Exactly solvable pieces for the SU(3) Heisenberg model on the body-centred tetragonal lattice, J = (1, 1/4)

SU(3) spins, each with three colours, sit on the infinite body-centred tetragonal lattice (square layers, each over the squares' centres of the last). Its 3D cell has one site (A), and A(0,0,1) is A shifted by (0,0,1) cells. Each cell's six bonds form two symmetry classes:
class 1, J₁ = 1: A–A(0,0,1), A–A(1,−1,0) (in a layer, making sheets)
class 2, J₂ = 1/4: A–A(1,0,0), A–A(0,1,0), A–A(1,0,1), A–A(0,1,1) (between layers, making a connected net)
H = Σ J Pᵢⱼ counts each bond once, and Pᵢⱼ swaps two sites' colours. Bound the ground-state energy per site, e.

Decimal bounds are rounded outwards (lower ones down, upper ones up). Gaps and percentages come from the printed numbers.

Let pₖ be the mean of ⟨P⟩ over class k. The classes have 2 and 4 bonds per site, so e = 2p₁ + p₂. An operator inequality on a small piece, averaged over its symmetry copies, constrains p₁ and p₂ in any state. Minimizing e under such constraints gives a lower bound. A piece's sites are numbered as listed. The sum C of all swaps within a set equals Σ (column − row) over the boxes of its Young diagram, which has at most three rows, and subsets' diagrams combine by the Littlewood–Richardson rule. Diagrams are given by row lengths, in the order of the C terms.

Single bonds allow −1 ≤ p₁, p₂ ≤ 1, so e ≥ −3, with the optimum p = (−1, −1).

Stars.
(a) On the four-arm star {A, A(0,0,1), A(0,0,−1), A(1,−1,0), A(−1,1,0)}, P₁₂+P₁₃+P₁₄+P₁₅ = C(1…5) − C(2…5) has minimum −2, at [2,2,1] [2,2] (C = −2, 0) and [3,1,1] [3,1] (C = 0, 2), and next −1, at [4,1] [4] (C = 5, 6). Its four bonds of class 1 give 4p₁ ≥ −2, which the last optimum's −4 violates.
(b) On the twelve-arm star {A, A(1,0,0), A(−1,0,0), A(0,1,0), A(0,−1,0), A(0,0,1), A(0,0,−1), A(1,−1,0), A(−1,1,0), A(1,0,1), A(−1,0,−1), A(0,1,1), A(0,−1,−1)}, P₁₂+P₁₃+P₁₄+P₁₅+P₁₆+P₁₇+P₁₈+P₁₉+P₁,₁₀+P₁,₁₁+P₁,₁₂+P₁,₁₃ = C(1…13) − C(2…13) has minimum −2, at [6,6,1] [6,6] (C = 22, 24), [7,5,1] [7,5] (C = 24, 26), [8,4,1] [8,4] (C = 28, 30) and others, and next −1. Its four class-1 and eight class-2 bonds give 4p₁ + 8p₂ ≥ −2, which the last optimum's −12 violates.
By (a) and (b), e = (3/8)(4p₁) + (1/8)(4p₁ + 8p₂) ≥ −3/4 − 1/4 = −1, now at p = (−1/2, 0).

Simplices.
(c) On the tetrahedron {A, A(1,0,0), A(0,1,0), A(0,0,−1)}, P₁₂+P₁₃+P₁₄+P₂₃+P₂₄+P₃₄ = C(1…4) has minimum −2, at [2,1,1], and next 0, at [2,2]. Its bonds 1–4, 2–3 (class 1) and 1–2, 1–3, 2–4, 3–4 (class 2) give 2p₁ + 4p₂ ≥ −2, which the last optimum's −1 satisfies.
They gain nothing, as p = (−1/2, 0) still satisfies the one inequality kept for these pieces.

Complete multipartite pieces.
(d) On the square {A, A(1,−1,1), A(0,0,1), A(1,−1,0)} (opposite corners first), P₁₃+P₁₄+P₂₃+P₂₄ = C(1…4) − C(3,4) − C(1,2) has minimum −2, at [2,1,1] [2] [1,1] (C = −2, 1, −1) and [2,2] [2] [2] (C = 0, 1, 1), up to swapping like groups of sites, and next 0, for example at [2,1,1] [1,1] [1,1] (C = −2, −1, −1). Its four bonds of class 1 give 4p₁ ≥ −2, which the last optimum's −2 just meets.
They gain nothing, as p = (−1/2, 0) still satisfies all 7 inequalities kept for these pieces. The others aren't listed here.

Pieces with weighted inner bonds gain nothing, as p = (−1/2, 0) still satisfies all 59 inequalities kept for these pieces, which aren't listed here.

Trial states give upper bounds.
A group of n sites, antisymmetrized in n colours, has P = −1 inside. Between groups of n and m sites with s colours in common, ⟨P⟩ = s/(nm).
Colour {A, A(0,0,−1)} with 1,2 and {A(0,0,1)} with 3, and repeat by (1,0,0), (1,−1,1) and (0,1,2). Then p₁ = (−1 + 4 × 0 + 1/2)/6 = −1/12 and p₂ = (6 × 0 + 5 × 1/2 + 1)/12 = 7/24, so e ≤ 1/8 = 0.125.
Colour {A, A(0,0,1), A(0,0,−1)} with 1,2,3, and repeat by (1,1,1), (1,0,−1) and (1,−1,0). Then p₁ = (2 × (−1) + 4 × 1/3)/6 = −1/9 and p₂ = 1/3, so e ≤ 1/9 < 0.1112.
Random colours have e = 1, and the second state gains 8/9 on that.

Each row keeps the pieces above it, except in the last column. Gaps run from the exact fractions above to the 1/9 of the second state, relative to that gain.
pieces added | inequalities kept for these pieces (the strongest for each left side) | e ≥ | gap | e ≥ from these and single bonds
single bonds | 4 | −3.0000 | 350% | −3.0000
stars | 7 | −1.0000 | 125% | −1.0000
simplices | 1 | −1.0000 | 125% | −2.0000
complete multipartite pieces | 7 | −1.0000 | 125% | −1.2000
pieces with weighted inner bonds | 59 | −1.0000 | 125% | −1.6539
The last column also rests on:
  4p₁ + 5p₂ ≥ −3, from equal weights on the complete multipartite graph of 1 + 1 + 4 sites {A, A(1,0,0), A(0,1,0), A(0,0,−1), A(1,−1,0), A(1,0,1)}
  5p₁ + 3p₂ ≥ −4, from weights 2 (3–4, 3–5) and 1 (1–2, 1–3, 1–4, 1–5) on the 5-site piece {A, A(0,0,1), A(1,0,0), A(0,1,0), A(1,0,1)}
  4p₁ − 8p₂ ≥ −6, from weights 1 (2–4, 2–5, 3–4, 3–5) and −2 (1–2, 1–3, 1–4, 1–5) on the square pyramid {A, A(1,0,0), A(0,1,1), A(0,1,0), A(1,0,1)}
  for simplices, e = (3/2)p₁ + (1/4)(2p₁ + 4p₂) ≥ −3/2 − 1/2 = −2
  for complete multipartite pieces, e = (3/10)(4p₁) + (1/5)(4p₁ + 5p₂) ≥ −3/5 − 3/5 = −6/5
  for pieces with weighted inner bonds, e = (5/13)(5p₁ + 3p₂) + (1/52)(4p₁ − 8p₂) ≥ −20/13 − 3/26 = −43/26
Of the inequalities kept in all rows together, 67 aren't printed above, as no bound in the table needs them.

So −1.0000 ≤ e ≤ 0.1112. The second state leaves slack 14/9 in (a) and 38/9 in (b). Multiplied by 3/8 and 1/8, that is 52.5% and 47.5% of the gap of 10/9. With e ≤ 1/9, single bonds and the lettered inequalities force −0.500 ≤ p₁ ≤ 0.241; p₂ ≥ −0.371.

Varying J₂ alone also uses:
  8p₂ ≥ −2, from equal weights on the eight-arm star {A, A(1,0,0), A(−1,0,0), A(0,1,0), A(0,−1,0), A(1,0,1), A(−1,0,−1), A(0,1,1), A(0,−1,−1)}
The bound is then a broken line:
J₂ | optimal p | e ≥
0 to 1 | (−1/2, 0) | −1
1 to 2 | (0, −1/4) | −J₂